A spin-4 Bose gas with collision energies 3, 5, 0, 7, 2: bounds for all particle numbers

N bosons of spin f = 4 share one spatial mode, so each has 9 states. With n_F the number of pairs of total spin F = 0, 2, 4, 6, 8,
H = 3 n₀ + 5 n₂ + 7 n₆ + 2 n₈.
Bound the ground-state energy E_N for every N, and the energy per pair e = lim 2E_N/N².

Bounds are rounded outwards (lower ones down, upper ones up). Gaps and percentages come from the printed numbers.

The energy per pair is linear in the fractions x_F of pairs with each F, and any condensate bounds it from above. In one Zeeman state the x_F are squared Clebsch–Gordan coefficients, and the energies are about 2 for |4⟩, 4.333 for |3⟩, 2.643 for |2⟩, 3.350 for |1⟩ and 3.230 for |0⟩. The lowest has x = (0, 0, 0, 0, 1). Among all superpositions of two Zeeman states, the following have the two lowest interior minima. The state √p |3⟩ + √(1 − p) |1⟩ has at most (13/3) p² + 3.3504 (1 − p)² + (318/143) p(1 − p), which is at most 2.433 at p = 0.41. The state √p |1⟩ + √(1 − p) |−1⟩ has at most 3.3504 p² + 3.3504 (1 − p)² + 5.3820 p(1 − p), which is at most 3.021 at p = 1/2. A search over all 9 amplitudes finds nothing below the best of these, so e ≤ 2.000, with x ≈ (0, 0, 0, 0, 1.000).

For k = 1, …, 8, the rank-k multipole's square, N + 2 Σ R_k(F) n_F with the 6j symbol R_k(F) = 9{4 4 F; 4 4 k}, isn't negative. So G_k = Σ R_k(F) x_F ≥ −1/(N − 1), which tends to 0. Minimizing over the x_F under such conditions bounds e from below. Start from e ≥ 0 at x₄ = 1, and each time impose the violated one that gains most.
1. G₅ = (−572 x₀ + 247 x₂ − 166 x₄ + 241 x₆ + 16 x₈)/572 is −0.290 there. Imposing G₅ ≥ 0 gives e ≥ 1.824, at x₄ = 8/91 and x₈ = 83/91. In its place, G₁ (which was −0.50) would give 0.769, G₄ (which was −0.23) would give 0.567 and G₂ (which was −0.15) would give 0.389.
All 8 now hold. As Σ x_F = 1,
3 x₀ + 5 x₂ + 7 x₆ + 2 x₈ = 166/91 + (44/7) G₅ + (97/13) x₀ + (6/13) x₂ + (230/91) x₆,
so for every N, (166/91) N(N − 1) − (44/7) N ≤ 2E_N ≤ 2 N(N − 1).

Unrounded, the best condensate has G₁ ≈ 0.80, G₂ ≈ 0.51, G₃ ≈ 0.25, G₄ ≈ 0.098, G₅ ≈ 0.028, G₆ ≈ 0.0056, G₇ ≈ 0.00070, G₈ ≈ 4.1×10⁻⁵. Its excess of 0.176 over 1.824 comes from the certificate's terms (multiplier times value in the unrounded state), led by (44/7)·0.0280 for G₅ (100%).

Any q of the bosons have at least the q-particle ground energy, so that energy per pair also bounds e. It can be taken for the plain H, or after subtracting the best multiples of the G_k.
q | levels | e ≥, plain | e ≥, with G_k | gap | time
2 | 5 | 0.000 | 1.824 | 13% | <1 ms
3 | 13 | 0.000 | 1.824 | 13% | 30 ms
4 | 33 | 1.202 | 1.868 | 9.4% | 0.1 s
6 | 151 | 1.458 | 1.891 | 7.8% | 0.1 s
8 | 526 | 1.814 | 1.946 | 3.9% | 0.4 s
Gaps are shares of 17/5 − 2.000, the gain over the mean pair energy. So 1.946 ≤ e ≤ 2.000, with the lower bound from the row q = 8, whose own certificate isn't printed.

At finite N, the bounds on E_N are:
N | ≥ (same certificate) | ≥ (linear program at this N) | ≤ (diagonalization) | ≤ (condensate)
6 | 8.5 | 8.5 | 21.9 | 30.0
8 | 25.9 | 25.9 | 50.9 | 56.0
9 | 37.3 | 37.3 | 65.6 | 72.0
12 | 82.6 | 82.6 | 131.2 | 132.0
16 | 168.6 | 168.6 | 240.0 | 240.0